²²O in the d5/2–s1/2–d3/2 shell model with a Gaussian force

²²O is modelled as six neutrons outside an inert ¹⁶O core, in the finite basis of the orbits 0d5/2, 1s1/2 and 0d3/2 at ε = 0, 0.9 and 5.1 MeV. They interact only through the force v exp(−r₁₂²/b²), for oscillator orbitals of length b, with v = −30 MeV in spin singlets and 0 MeV in triplets. Bound the ground-state energy E, the lowest of 142 levels.

Bounds are rounded outwards (lower ones down, upper ones up). Gaps come from the printed numbers.

Diagonal elements of the interaction V, in MeV:
d5/2–d5/2, J = 0, 2, 4: −2.48, −0.89, −0.47
d5/2–s1/2, J = 2, 3: −1.39, 0
d5/2–d3/2, J = 1…4: 0, −0.44, 0, −1.88
s1/2–s1/2, J = 0: −2.44
s1/2–d3/2, J = 1, 2: 0, −0.93
d3/2–d3/2, J = 0, 2: −1.65, −0.52
Between J = 0 pairs in d5/2, s1/2, d3/2, V ≈ [−2.48, −0.80, −2.03; −0.80, −2.44, −0.66; −2.03, −0.66, −1.65].

Average over all determinants of (d5/2)⁶. Pair counts times means of the unrounded V are 15·(−0.744) for d5/2–d5/2. With Σε = 0, this centroid gives E ≤ −11.16.

H is the sum over 15 pairs of V + (ε₁ + ε₂)/5, whose lowest eigenvalues are at least −4.053 (J = 0), −2.624 (J = 2), −1.628 (J = 4) and −1.572 (J = 0). So E ≥ 15·(−4.053) ≥ −60.80. By Yang's bound one pair state holds at most 6·8/(2·12) = 2 pairs, so filling the multiplets gives E ≥ 2·(−4.053) + 10·(−2.624) + 3·(−1.628) ≥ −39.23.

Minimizing ⟨H⟩ over two-body density matrices that obey necessary conditions gives a lower bound. Coupled to good angular momentum, the matrix has 30 entries. D, Q and G require ⟨O†O⟩ ≥ 0 for O = aa, a†a† and a†a, and T1 and T2 require ⟨O†O + OO†⟩ ≥ 0 for a†a†a† and a†a†a, in blocks labelled by the rank of O. Where a row's optimum clearly violates a block not yet imposed, one is named.
conditions | blocks, largest size | E ≥ | gap | violated eigenvalue | time
D | 5, 5 | −60.781 | 2628% | G(1): −2.5 | 20 ms
DQ | 10, 5 | −58.263 | 2489% | G(1): −2.0 | 20 ms
DG | 11, 8 | −13.125 | 8.0% | T2(1/2): −0.020 | 50 ms
DQG | 16, 8 | −13.125 | 8.0% | T2(1/2): −0.020 | 60 ms
+T1 | 22, 10 | −13.066 | 4.8% | T2(1/2): −0.0058 | 70 ms
+T2 | 29, 32 | −13.013 | 1.9% | – | 0.2 s
From above, Hartree–Fock (70 ms) gives −11.162, seniority 0 (6 states, 3 ms) gives −12.909 and diagonalization (142 states, 20 ms) gives −12.979. So −13.013 ≤ E ≤ −12.979 MeV, with the lower bound from the +T2 row, whose own certificate isn't printed. Gaps to that upper bound are shares of 1.819 MeV, the trial state's gain below the centroid.

In the trial state, the DQG certificate's squares make up its gap of 0.146 MeV (G 64%, D 36%). Of its 6 G blocks, these matter most. Listed, from unrounded values, are the lowest eigenvalue at the DQ optimum, the MeV lost if the block is dropped, its squares' value in the trial state, and the main transitions in its leading square.
block | eigenvalue | loss | value | transitions
(1) | −2.00 | 14 | 0.04 | 73% d3/2→d5/2, 14% d5/2→d5/2, 8% s1/2→s1/2
(2) | −2.00 | 0.14 | 0.04 | 88% d3/2→d5/2, 4% d3/2→s1/2
(3) | −2.00 | 0.13 | 0.01 | 33% d5/2→d5/2, 28% s1/2→d5/2, 22% d3/2→d5/2

The orbits' occupations (uncertified), and the number of pairs in the fullest J = 0 state, with I the total spin:
optimum | d5/2 | s1/2 | d3/2 | pairs | ⟨I²⟩
DQ | 3.00 | 1.00 | 2.00 | 15.00 | −138.0
DQG | 4.73 | 1.08 | 0.18 | 1.53 | 0.04
+T1 | 4.70 | 1.12 | 0.18 | 1.53 | 0.02
+T2 | 4.69 | 1.14 | 0.17 | 1.52 | 0.1
Hartree–Fock | 6.00 | 0 | 0 | 1.00 | 0
seniority 0 | 4.64 | 1.19 | 0.18 | 1.56 | 0
diagonalization | 4.69 | 1.14 | 0.17 | 1.54 | 0

The lowest level of each of these spins, with the same H, has these two lower bounds and upper bound:
I | DQG | +T2 | E ≤
0 | −13.13 | −12.99 | −12.97
2 | −12.68 | −12.42 | −11.42
4 | −11.25 | −10.65 | −10.24
6 | −8.29 | −6.20 | −5.94
Above the I = 0 level, I = 2 lies at 0.55 to 1.57, I = 4 lies at 2.32 to 2.75 and I = 6 lies at 6.77 to 7.05 MeV.